Density-matrix bounds for N₂HO₂ as the N2–O1 bond stretches, (7e, 7o)

The model geometry is planar Cs, with these bond lengths in Å: N1–N2 1.24; N2–O1 1.27; N2–O2 1.25; N1–H 1.02. Angles: O1–N2–N1 123°, O2–N2–N1 130°, H–N1–N2 107°. Dihedral: O1–N2–N1–H 180°. From there N2–O1 is set to r = 1.1, 1.27, 1.5, 1.8, 2.2, 2.5 and 3.2 Å, the pieces moving rigidly. At each point H is the Coulomb Hamiltonian of 7 electrons in the 7 natural orbitals of a ²A′ CASSCF/def2-SVP solution, with 12 inner orbitals (9 a′, 3 a″) kept full. This finite model is defined by its integrals in double precision, and its lower bounds say nothing about the continuum.

Orbitals at 1.27 Å (Cs labels; main atomic weights; outer means beyond the valence shells):
1 (a′): mixed; O2 2p 73%, N2 2p 12%
2 (a′): σ(N1–H); N1 2p 41%, H 1s 27%, N1 2s 10%
3 (a′): σ(N2–O1); O1 2p 48%, N2 2p 24%
4 (a′): O1 2p
5 (a′): σ*(N2–O1); O1 2p 33%, N2 2p 30%, N2 2s 16%
6 (a′): σ*(N1–H); H 1s 53%, N1 2p 25%
7 (a″): outer

E(r) is H's lowest doublet eigenvalue, in millihartree (mEh) from −258.767 hartree. The correlation energy will mean its depth below Φ, the high-spin determinant of these orbitals with most weight in that state. How do the lower bounds hold up along this path, and what do they prove about its shape?

Energy bounds are rounded outwards (lower ones down, upper ones up). The gaps and percentages that follow come from the printed numbers.

⟨H⟩ is linear in the one- and two-electron density matrices (the moments), so its minimum under conditions that every state obeys is a lower bound, here certified in interval arithmetic. The minimizing moments are called the optimum. With annihilators a, occupations n = a†a and their total N, ⟨B†B⟩ ≥ 0 for any linear combination B of monomials aa (D), a†a† (Q) or a†a (G). For aaa (T1) or a†aa (T2), the three-electron terms cancel in ⟨B†B + BB†⟩ ≥ 0. With S_z = S = 1/2, the sum rules are ⟨X(N↑ − 4)⟩ = ⟨X(N↓ − 3)⟩ = ⟨XS₊⟩ = 0 for X = 1 or a†a.

Full CI gives the trial state Ψ (²A′), which is numerically exact, so the gaps below are the lower bounds' own slack.
r | natural occupations | weight of Φ | correlation energy | E ≤
1.1 Å | 2.00 1.99 1.98 1.00 0.02 0.01 0.00 | 0.98 | 40.1 | −6.384
1.27 Å | 2.00 1.98 1.98 1.00 0.02 0.02 0.00 | 0.98 | 49.5 | −49.215
1.5 Å | 2.00 1.98 1.94 1.00 0.07 0.02 0.00 | 0.96 | 65.6 | −46.074
1.8 Å | 2.00 1.98 1.80 1.00 0.21 0.02 0.00 | 0.87 | 99.4 | −18.747
2.2 Å | 2.00 1.98 1.35 1.00 0.66 0.02 0.00 | 0.58 | 201 | −10.624
2.5 Å | 2.00 1.98 1.18 1.00 0.82 0.02 0.00 | 0.47 | 258 | −15.657
3.2 Å | 2.00 1.98 1.05 1.00 0.95 0.02 0.00 | 0.40 | 320 | −18.207
At 2.2 Å, 2.5 Å and 3.2 Å, Φ is a poor reference. It may lie well above the Hartree–Fock determinant, which would make the relative gaps there look smaller.

Lower bounds, with each gap as a share of the correlation energy:
r | DQ | DQG | DQG+T1 | DQG+T1+T2
1.1 Å | −44.8 (96%) | −7.220 (2.1%) | −6.592 (0.52%) | −6.388 (0.010%)
1.27 Å | −101.1 (105%) | −50.012 (1.6%) | −49.458 (0.49%) | −49.220 (0.010%)
1.5 Å | −140.0 (143%) | −46.936 (1.3%) | −46.369 (0.45%) | −46.079 (0.0076%)
1.8 Å | −234 (217%) | −20.064 (1.3%) | −19.302 (0.56%) | −18.757 (0.010%)
2.2 Å | −362 (175%) | −11.847 (0.61%) | −11.227 (0.30%) | −10.637 (0.0065%)
2.5 Å | −414 (154%) | −16.568 (0.35%) | −16.079 (0.16%) | −15.665 (0.0031%)
3.2 Å | −536 (162%) | −18.962 (0.24%) | −18.379 (0.054%) | −18.210 (0.00094%)
mean seconds | 0.4 | 0.8 | 1.3 | 10

Next is the DQG optimum, uncertified. An eigenvalue is the least value of a condition's mean square over B with coefficients of norm 1 (– if above −10⁻⁵).
r | DQG gap | largest difference from Ψ's occupations | T1 eigenvalue | T2 eigenvalue | gap closed by T1
1.1 Å | 0.836 | 0.0010 | −0.0010 | −0.0018 | 75%
1.27 Å | 0.797 | 0.0010 | −0.0013 | −0.0026 | 70%
1.5 Å | 0.862 | 0.0007 | −0.0017 | −0.0036 | 66%
1.8 Å | 1.317 | 0.0010 | −0.0025 | −0.0041 | 58%
2.2 Å | 1.223 | 0.0038 | −0.0020 | −0.0034 | 51%
2.5 Å | 0.911 | 0.0033 | −0.0012 | −0.0023 | 54%
3.2 Å | 0.755 | 0.0009 | −0.0010 | −0.0017 | 77%

At 1.27 Å, Ψ has the leading weights |2221000⟩ 0.977, |2201200⟩ 0.0071, |2021020⟩ 0.0048 (digits are occupations of that point's natural orbitals, in order). The DQG optimum violates T1, for example on orbitals 1 [mixed], 3 [σ(N2–O1)], 4 [O1 2p], 5 [σ*(N2–O1)] and 7 [outer]. Take B₁ = a₇↑a₄↓a₃↑ and B₂ = a₇↑a₅↑a₁↓ (braces are anticommutators).
rounded mean of | Ψ | DQG
{B₁†, B₁} = n₃↑n₄↓n₇↑ + (1−n₃↑)(1−n₄↓)(1−n₇↑) = 1 − n₃↑ − n₄↓ − n₇↑ + n₃↑n₄↓ + n₃↑n₇↑ + n₄↓n₇↑ | 0.0105 | 0.0107
{B₂†, B₂} = n₁↓n₅↑n₇↑ + (1−n₁↓)(1−n₅↑)(1−n₇↑) | 0.0008 | 0.0002
{B₁†, B₂} = [n₇↑ + (1−n₇↑)]a†₃↑a†₄↓a₅↑a₁↓ = a†₃↑a†₄↓a₅↑a₁↓ | 0.0024 | 0.0027
In the last column the cross term's size exceeds the Cauchy–Schwarz limit √(0.0107×0.0002) = 0.0015. For B = B₁ − 3B₂, ⟨B†B + BB†⟩ = 0.0107 + 9×0.0002 − 6×0.0027 = −0.0037, against 0.0033 in Ψ. Alone, this 2×2 block gives E ≥ −50.010, closing 0.3% of the gap.

That optimum also violates T2, for example on orbitals 1 [mixed], 3 [σ(N2–O1)], 4 [O1 2p], 5 [σ*(N2–O1)] and 7 [outer]. Take B₁ = a†₁↓a₇↑a₃↑ and B₂ = a†₄↓a₇↑a₅↑.
rounded mean of | Ψ | DQG
{B₁†, B₁} = (1−n₁↓)n₃↑n₇↑ + n₁↓(1−n₃↑)(1−n₇↑) = n₁↓ − n₁↓n₃↑ − n₁↓n₇↑ + n₃↑n₇↑ | 0.0106 | 0.0109
{B₂†, B₂} = (1−n₄↓)n₅↑n₇↑ + n₄↓(1−n₅↑)(1−n₇↑) | 0.0008 | 0.0002
{B₁†, B₂} = [n₇↑ + (1−n₇↑)]a†₃↑a†₄↓a₅↑a₁↓ = a†₃↑a†₄↓a₅↑a₁↓ | 0.0024 | 0.0027
In the last column the cross term's size exceeds the Cauchy–Schwarz limit √(0.0109×0.0002) = 0.0015. For B = B₁ − 3B₂, ⟨B†B + BB†⟩ = 0.0109 + 9×0.0002 − 6×0.0027 = −0.0035, against 0.0034 in Ψ. Alone, this 2×2 block gives E ≥ −50.010, closing 0.3% of the gap.

At 1.8 Å, where the DQG gap is largest in mEh, Ψ has the leading weights |2221000⟩ 0.874, |2201200⟩ 0.088, |2211100⟩ 0.025. The DQG optimum violates T1, for example on orbitals 2 [σ(N1–H)], 3 [σ(N2–O1)] and 6 [σ*(N1–H)]. For B = a₆↑a₃↓a₂↓, {B†, B} = n₂↓n₃↓n₆↑ + (1−n₂↓)(1−n₃↓)(1−n₆↑) = 1 − n₂↓ − n₃↓ − n₆↑ + n₂↓n₃↓ + n₂↓n₆↑ + n₃↓n₆↑ has the mean 0.0003 in Ψ, but −0.0007 in that optimum. Alone, this inequality gives E ≥ −20.062, closing 0.2% of the gap.

That optimum also violates T2, for example on orbitals 5 [σ*(N2–O1)] and 6 [σ*(N1–H)]. For B = a†₆↑a₆↓a₅↓, {B†, B} = n₅↓(1−n₆↑)n₆↓ + (1−n₅↓)n₆↑(1−n₆↓) = n₆↑ − n₅↓n₆↑ + n₅↓n₆↓ − n₆↑n₆↓ has the mean 0.0002 in Ψ, but −0.0005 in that optimum. Alone, this inequality gains next to nothing.

At 3.2 Å, Ψ has the leading weights |2221000⟩ 0.395, |2201200⟩ 0.348, |2211100⟩ 0.245. The DQG optimum violates T1, for example on orbitals 4 [O1 2p] and 6 [σ*(N1–H)]. For B = a₆↓a₄↓a₄↑, {B†, B} = n₄↑n₄↓n₆↓ + (1−n₄↑)(1−n₄↓)(1−n₆↓) = 1 − n₄↑ − n₄↓ − n₆↓ + n₄↑n₄↓ + n₄↑n₆↓ + n₄↓n₆↓ has the rounded mean 0.0000 in Ψ, but −0.0007 in that optimum. Alone, this inequality gains next to nothing.

One point's lower bound and another's upper bound enclose E(3.2 Å) − E(1.27 Å), which the trial energies put at 31.008.
conditions | at least | at most | width over that
DQG | −18.962 − (−49.215) = 30.253 | −18.207 − (−50.012) = 31.805 | 5.0%
DQG+T1 | −18.379 − (−49.215) = 30.836 | −18.207 − (−49.458) = 31.251 | 1.3%
DQG+T1+T2 | −18.210 − (−49.215) = 31.005 | −18.207 − (−49.220) = 31.013 | 0.026%
DQG proves that 1.27 Å is the lowest of these points in this orbital space, whereas DQ cannot rule out 1.5 Å, 1.8 Å, 2.2 Å, 2.5 Å or 3.2 Å.